The equation of state of the Hubbard model on the three-leg ladder

Spin-½ electrons move on an infinite one-dimensional lattice with sites A, B and C in each cell. Each cell's bonds, with the far end's cell offset in brackets, are of three types:
  α (legs): A–A(1), C–C(1)
  β (legs): B–B(1)
  γ (rungs): A–B, B–C
Coordination numbers are 3 for A and C, and 4 for B.

  H = −Σ_bonds t T_ij + Σ_sites U d_i,

with T_ij = Σ_σ (c†_iσ c_jσ + h.c.), n_i = n_i↑ + n_i↓ and d_i = n_i↑ n_i↓. Here t = 1 and U = 6. Let e(n) be the ground-state energy per site at n electrons per site. What do bounds on it prove about the chemical potential, the charge gap at n = 1/3 and phase separation?

Bounds are rounded outwards (lower ones down, upper ones up), and the lines' intercepts down. Percentages come from the printed numbers.

Lower bounds come from Anderson's argument. In a symmetry-averaged state equivalent terms have equal means, so one cell of H − μ Σ n_i has the same mean as any cluster operator h with the same total coefficient for each type of term. That mean is at least the lowest level of h over all particle numbers. The equivalent sites are A ~ C. The coefficients are optimized on the sites A0 B0 A1 B1, and then on A0 B0 A1 B1 C1 A2 B2, there with T_ij and S_i·S_j allowed on further pairs (S_i the spin at i), in 1 s a point. Sites are named by position, so B1 is site B of cell 1. Upper bounds are from matrix-product states of bond dimension up to 56. The gap between the two is given relative to the energy that the upper bound gains over uncorrelated sites, filled at random so as to minimize just the on-site terms.

At n = 1/3, with sites numbered from 1 as listed, the coefficients on four sites, at μ = −2.51, round to
  h = −2 T_13 − T_24 − 2(T_12 + T_34)/2 + 12(d_1 + d_3)/2 + 6(d_2 + d_4)/2 + 5.02(n_1 + n_3)/2 + 2.51(n_2 + n_4)/2.
With 0, 1, 2, … electrons the lowest levels are about 0.00, −0.626, −0.628, 1.51, 4.32, 8.56, 13.52, 22.37, 33.06. The proved minimum gives e ≥ [−0.6278 − 2.51]/3 ≥ −1.046.

The table's other lower bounds, including all those on 7 sites, come from separate certificates that are not shown. Unless stated otherwise, what follows uses the better lower bound in each row. Each certificate holds at every density, as a line of slope μ below e(n).
n | lower bound, 4 sites | lower bound, 7 sites | upper bound | uncorrelated sites | gap | the better bound's line
1/6 | −0.570 | −0.554 | −0.511 | 0 | 8.4% | −0.066 − 2.929n
1/3 | −1.046 | −0.952 | −0.816 | 0 | 17% | −0.533 − 1.258n
1/2 | −1.443 | −1.111 | −0.972 | 0 | 14% | −0.793 − 0.636n
2/3 | −1.367 | −1.143 | −0.967 | 0 | 18% | −1.388 + 0.367n
5/6 | −1.236 | −1.002 | −0.783 | 0 | 28% | −1.982 + 1.175n
1 | −1.052 | −0.736 | −0.565 | 0 | 30% | −3.735 + 2.999n
7/6 | −0.236 | −0.002 | 0.217 | 1.000 | 28% | −5.632 + 4.825n
Exactly, e(0) = 0 and e(2) = 6.

Since e is convex, its slopes on either side of n lie between those of any chords to a lower and a higher density. The best chords give:
  n = 1/6: μ ≥ (−0.554 − 0)/(1/6) ≥ −3.33 and μ ≤ (−0.816 + 0.554)/(1/6) ≤ −1.57
  n = 1/3: μ ≥ (−0.952 + 0.511)/(1/6) ≥ −2.65 and μ ≤ (−0.972 + 0.952)/(1/6) ≤ −0.12
  n = 1/2: μ ≥ (−1.111 + 0.816)/(1/6) ≥ −1.77 and μ ≤ (−0.967 + 1.111)/(1/6) ≤ 0.87
  n = 2/3: μ ≥ (−1.143 + 0.816)/(1/3) ≥ −0.99 and μ ≤ (−0.565 + 1.143)/(1/3) ≤ 1.74
  n = 5/6: μ ≥ (−1.002 + 0.972)/(1/3) ≥ −0.09 and μ ≤ (−0.565 + 1.002)/(1/6) ≤ 2.63
  n = 1: μ ≥ (−0.736 + 0.967)/(1/3) ≥ 0.69 and μ ≤ (0.217 + 0.736)/(1/6) ≤ 5.72
  n = 7/6: μ ≥ (−0.002 + 0.565)/(1/6) ≥ 3.37 and μ ≤ (6 + 0.002)/(5/6) ≤ 7.21
The charge gap at n = 1/3, the jump of the slope, is at most −0.12 + 2.65 = 2.53. Chords cannot show that it is positive.

If two densities coexist, e is linear between them. That rules out these pairs, and any that enclose them:
  0 and 1/3: mixed with weights 1/2 and 1/2, they have energy at least −0.476, but e(1/6) ≤ −0.511;
  1/6 and 2/3: mixed with weights 2/3 and 1/3, they have energy at least −0.751, but e(1/3) ≤ −0.816;
  1/3 and 5/6: mixed with weights 2/3 and 1/3, they have energy at least −0.969, but e(1/2) ≤ −0.972;
  5/6 and 7/6: mixed with weights 1/2 and 1/2, they have energy at least −0.502, but e(1) ≤ −0.565;
  1 and 2: mixed with weights 5/6 and 1/6, they have energy at least 0.386, but e(7/6) ≤ 0.217.

At a given μ the density minimizes e − μn. A line a + sn and a trial value Φ of e − μn then require a + (s − μ)n ≤ Φ.
  At μ = −1.5 the state with n = 1/3 reaches −0.316, so n ≥ (−0.316 + 0.066)/(−2.929 + 1.5) ≥ 0.17 and n ≤ (−0.316 + 0.793)/(−0.636 + 1.5) ≤ 0.56.
  At μ = 0 the state with n = 1/2 reaches −0.972, so n ≥ (−0.972 + 0.533)/(−1.258) ≥ 0.34 and n ≤ (−0.972 + 1.982)/1.175 ≤ 0.86.
  At μ = 1.5 the state with n = 1 reaches −2.065, so n ≥ (−2.065 + 1.388)/(0.367 − 1.5) ≥ 0.59 and n ≤ (−2.065 + 5.632)/(4.825 − 1.5) ≤ 1.08.
  At μ = 3.5 the state with n = 1 reaches −4.065, so n ≥ (−4.065 + 1.982)/(1.175 − 3.5) ≥ 0.89 and n ≤ (−4.065 + 5.632)/(4.825 − 3.5) ≤ 1.19.